10 repelling beads joined by 9 springs into a star with arms of 1, 1, 2, 2 and 3 springs

Classical beads a to j move in three dimensions. Each of the springs ab, bc, cd, ce, cf, ch, fg, hi, ij has the energy r²/2, and each of the 45 pairs of beads adds 1/r², r being their distance. Springs can cross. Enclose the lowest energy E₀.

Bounds are rounded outwards (lower ones down, upper ones up), the best c down, and energies in other dimensions up. Unless stated otherwise, gaps come from the printed bounds.

For any w > 0, 1/r² ≥ m(w) − wr²/2 with m = √(2w), and equality at w = 2/r⁴. Giving each pair a weight w leaves Σ m(w) plus a quadratic form in the positions, with the matrix Ω = L − L(w), where L is the springs' graph Laplacian and L(w) that of the weights. So Ω ⪰ 0 proves E₀ ≥ Σ m(w).

Equal weights. The degrees are 1, 2, 5, 1, 1, 2, 1, 2, 2, 1, and det(λ − L) = λ(λ − 1)(λ² − 3λ + 1)(λ⁶ − 14λ⁵ + 70λ⁴ − 159λ³ + 168λ² − 74λ + 10). Its lowest nonzero root, 0.23657, must cover the eigenvalue 10w of L(w), so w = 0.02365 (rounded down) and E₀ ≥ 9.78.

Paths. There are 9, 14, 13, 7, 2 pairs at graph distances D = 1, 2, 3, 4, 5. Try w = c/D⁴. By Cauchy–Schwarz a pair's r² is at most D times the sum of r² along a shortest path, so it loads each spring there by c/D³, shared equally among such paths. The loads, divided by c, are
ch: 1 + 5/8 + 7/27 + 6/64 + 2/125 = 1.994
bc cf: 1 + 5/8 + 6/27 + 3/64 + 1/125 = 1.9021
cd ce: 1 + 4/8 + 3/27 + 1/64 = 1.6267
hi: 1 + 2/8 + 5/27 + 6/64 + 2/125 = 1.5449
ab fg: 1 + 1/8 + 4/27 + 2/64 + 1/125 = 1.3124
ij: 1 + 1/8 + 1/27 + 4/64 + 2/125 = 1.2405
Loads up to 1 keep Ω ⪰ 0, so c ≈ 0.5015. The unrounded c gives m ≈ 1.0015, 0.2504, 0.1113, 0.0626, 0.0401 and E₀ ≥ 14.48. Testing Ω directly allows c = 0.6269, for 16.19.

Free weights. E is convex in the Gram matrix of the beads, so its minimum in 9 dimensions is easy to find, and its unrounded distances give the best w, here rounded down.
pairs | D | r | w | m | r in 3D
ab fg | 1 | 1.277 | 0.752 | 1.2264 | 1.28
bc cf | 1 | 1.492 | 0.403 | 0.8978 | 1.51
cd ce | 1 | 1.393 | 0.531 | 1.0305 | 1.39
ch | 1 | 1.521 | 0.373 | 0.8637 | 1.53
hi | 1 | 1.343 | 0.614 | 1.1082 | 1.34
ij | 1 | 1.252 | 0.812 | 1.2744 | 1.25
ac cg | 2 | 2.768 | 0.034 | 0.2608 | 2.78
bd be df ef | 2 | 2.246 | 0.0786 | 0.3965 | 2.05
bf | 2 | 2.401 | 0.0602 | 0.3470 | 2.58
bh fh | 2 | 2.469 | 0.0538 | 0.3280 | 2.65
ci | 2 | 2.864 | 0.0297 | 0.2437 | 2.88
de | 2 | 2.151 | 0.0935 | 0.4324 | 2.79
dh eh | 2 | 2.282 | 0.0737 | 0.3839 | 2.08
hj | 2 | 2.596 | 0.044 | 0.2966 | 2.60
ad ae dg eg | 3 | 3.340 | 0.016 | 0.1789 | 3.11
af bg | 3 | 3.514 | 0.0131 | 0.1619 | 3.72
ah gh | 3 | 3.601 | 0.0118 | 0.1536 | 3.82
bi fi | 3 | 3.664 | 0.0111 | 0.1490 | 3.88
cj | 3 | 4.116 | 0.00697 | 0.1181 | 4.13
di ei | 3 | 3.445 | 0.0142 | 0.1685 | 3.21
ag | 4 | 4.465 | 0.00503 | 0.1003 | 4.75
ai gi | 4 | 4.649 | 0.00428 | 0.0925 | 4.94
bj fj | 4 | 4.849 | 0.00361 | 0.0850 | 5.08
dj ej | 4 | 4.616 | 0.0044 | 0.0938 | 4.37
aj gj | 5 | 5.740 | 0.00184 | 0.0607 | 6.07
Ω has the diagonal 0.146, 0.546, 2.654, 0.094, 0.094, 0.546, 0.146, 0.69, 0.485, 0.117, and exact elimination finds only the positive pivots 0.146, 0.125, 0.313, 0.002, 0.0009, 0.288, 0.0008, 0.1, 0.004. So E₀ ≥ 17.27. Weights of 14 digits (<0.01 s) give 17.27, and with the best of 150 descents in 3D,
17.27 ≤ E₀ ≤ 17.42.

Relative to the upper bound, the gap is 44% with equal weights, 17% with paths, 7.1% with the best c and 0.86% with free weights. The relaxed optimum spans 4 dimensions (numerically), with Σx² = 28.6, 12.8, 4.50, 2.31 along its principal axes. The trial has Σx² = 31.5, 14.6, 3.88. Of the gap, from unrounded values, 0.1% is the quadratic form Ω, and the tangents lose 99.9%, led by the rows of de (44.8%), bd (20.6%) and dh (10.0%). The best energies found in 1D (27.54) and in 2D (17.91) obey the same bound.